4 + 4 + 4 unequal charges on the sphere S² with the logarithmic repulsion −ln r

12 classical particles lie on the unit sphere in ℝ³: 4 of kind A with charge q = 1, 4 of kind B with charge q = 3 and 4 of kind C with charge q = 6. A pair at chord distance r has the energy qq′ times −ln r. Enclose the lowest total energy E₀.

Bounds are rounded outwards (lower ones down, upper ones up). Unless stated otherwise, gaps come from the printed bounds.

With t = x·y = 1 − r²/2, two unit charges have f(t) = −½ ln(2 − 2t). The zonal polynomials of S² are P₁ = t, P₂ = (3t² − 1)/2, P₃ = (5t³ − 3t)/2, P₄ = (35t⁴ − 30t² + 3)/8, … By the addition theorem, Σ_ij z_i z_j P_k(t_ij) ≥ 0 for any weights z.

First take z = q. Then any h = Σ c_k P_k ≤ f with c₁, c₂, … ≥ 0 gives E₀ ≥ [1600c₀ − 184h(1)]/2, as Σq = 40 and Σq² = 184. That is the Delsarte–Yudin problem for M = 200/23 ≈ 8.696 equal particles. If their low multipoles vanished, a particle's partners would have Σ t^j = M⟨t^j⟩ − 1, with the uniform average ⟨t^j⟩, that is −1, 1.8986, −1, 0.7391, … The best h of degree m touches f at the nodes t of their Gauss or Radau rule, with weights w, and proves 92 Σ w f. The table uses the unrounded t and w.
m | t (w) | f(t) | lower bound
1 | −0.130 (7.7) | −0.4077 | −288.7
2 | −1 (1.79), 0.134 (5.9) | −0.6931, −0.2745 | −263.4
3 | −0.699 (3.19), 0.274 (4.5) | −0.6117, −0.1868 | −257.01

A single h touches f at the same t for all pairs, whatever their charges. Instead give pairs of the kinds a and b their own h_ab = c_ab + Σ G_k[a, b] P_k ≤ f. If the matrices G_k are positive semidefinite, each multipole term T_k = ½ Σ_ij q_i q_j G_k[a_i, a_j] P_k(t_ij) is nonnegative, and E is a constant plus Σ_pairs qq′(f − h_ab) + Σ T_k. A certificate of degree 3, checked in interval arithmetic, is
h_AA = −0.24928 + 0.669 P₁ + 0.2785 P₂ + 0.156 P₃
h_AB = −0.24523 + 0.6427 P₁ + 0.2506 P₂ + 0.1087 P₃
h_AC = −0.25159 + 0.6013 P₁ + 0.2017 P₂ + 0.0631 P₃
h_BB = −0.2476 + 0.6176 P₁ + 0.2256 P₂ + 0.0759 P₃
h_BC = −0.25867 + 0.5777 P₁ + 0.1816 P₂ + 0.044 P₃
h_CC = −0.27351 + 0.5405 P₁ + 0.1462 P₂ + 0.0256 P₃
The G_k pass an exact positivity test, with determinants 4.5×10⁻⁹, 4.1×10⁻¹⁰, 1.7×10⁻⁹. The constant is qq′c_ab for each pair, less ½q² Σ_k G_k[a, a] for each particle:
E₀ ≥ 6 × (−0.24928) + 48 × (−0.24523) + 96 × (−0.25159) + 54 × (−0.2476) + 288 × (−0.25867) + 216 × (−0.27351) − 2 × 1.1035 − 18 × 0.9191 − 72 × 0.7123 = −254.40128.

Semidefinite programs give the best certificates. The middle columns are the dual optimum's nearest shell with at least 0.05 partners, as t (partners), and are uncertified.
degree | A around A | A around B | A around C | B around B | B around C | C around C | lower bound | seconds
1 | 0.069 (3) | 0.019 (4) | −0.068 (4) | −0.034 (3) | −0.126 (4) | −0.225 (3) | −287.8 | 0.1
2 | 0.426 (3) | 0.354 (3.2) | 0.225 (2.77) | 0.275 (2.79) | 0.134 (2.74) | −0.028 (2.66) | −261.89 | 0.09
3 | 0.672 (3) | 0.58 (2.65) | 0.375 (1.45) | 0.477 (1.12) | 0.26 (2.62) | 0.031 (2.21) | −254.38 | 0.1
4 | 0.773 (2.53) | 0.651 (1) | 0.408 (2.3) | 0.504 (2.09) | 0.261 (2.19) | 0.016 (2.31) | −253.523 | 0.2
5 | 0.796 (2.33) | 0.65 (0.58) | 0.446 (2.38) | 0.501 (2.38) | 0.278 (1.99) | 0.025 (2.25) | −253.151 | 0.3
9 | 0.833 (0.46) | 0.682 (1.27) | 0.49 (2.14) | 0.494 (1.88) | 0.276 (2.04) | 0.042 (2.06) | −252.859 | 0.4
16 | 0.832 (0.46) | 0.681 (1.33) | 0.49 (2.09) | 0.494 (1.7) | 0.277 (2.15) | 0.043 (1.99) | −252.857 | 0.98

The best of 800 numerical descents (point group C2) has its nearest pairs in these ranges (up to four in a row).
pairs | t (partners) | energy of all such pairs
A around A | 0.78 (0.5), −0.16 (1), −0.47 (1), −0.78 (0.5) | −2.153
A around B | 0.69 (0.5), 0.61 (0.5), −0.11 (0.5), −0.23 (0.5) | −17.327
A around C | 0.51 to 0.43 (2.5), −0.21 (0.5), −0.52 (0.5), −0.86 (0.5) | −20.905
B around B | 0.52 to 0.48 (2.5), −0.34 (0.5) | −4.364
B around C | 0.32 to 0.28 (1.5), −0.26 (0.5), −0.43 (0.5), −0.55 (0.5) | −119.935
C around C | 0.08 to 0.07 (2), −0.43 (0.5), −0.96 (0.5) | −88.059
So −252.857 ≤ E₀ ≤ −252.743. Relative to the correlation energy (the 116.0 saved over random positions), the gap is 3.7% with a single h of degree 3, and with matrices 30% at degree 1, 7.9% at 2, 1.4% at 3, 0.67% at 4, 0.35% at 5, 0.10% at 9 and 0.098% at 16.

From unrounded values, the last gap comes from T₆ (16%), T₈ (11%), T₅ (11%), f − h on BC pairs (9%) and other terms, each no larger (53% in all). In the degree-16 certificate, the top eigenvectors of G₁, G₂, …, times the charges, weight a C 5.24, 3.88, 2.17, 0.49, −0.82, −1.45, −1.26 times as much as an A, against the charge ratio 6.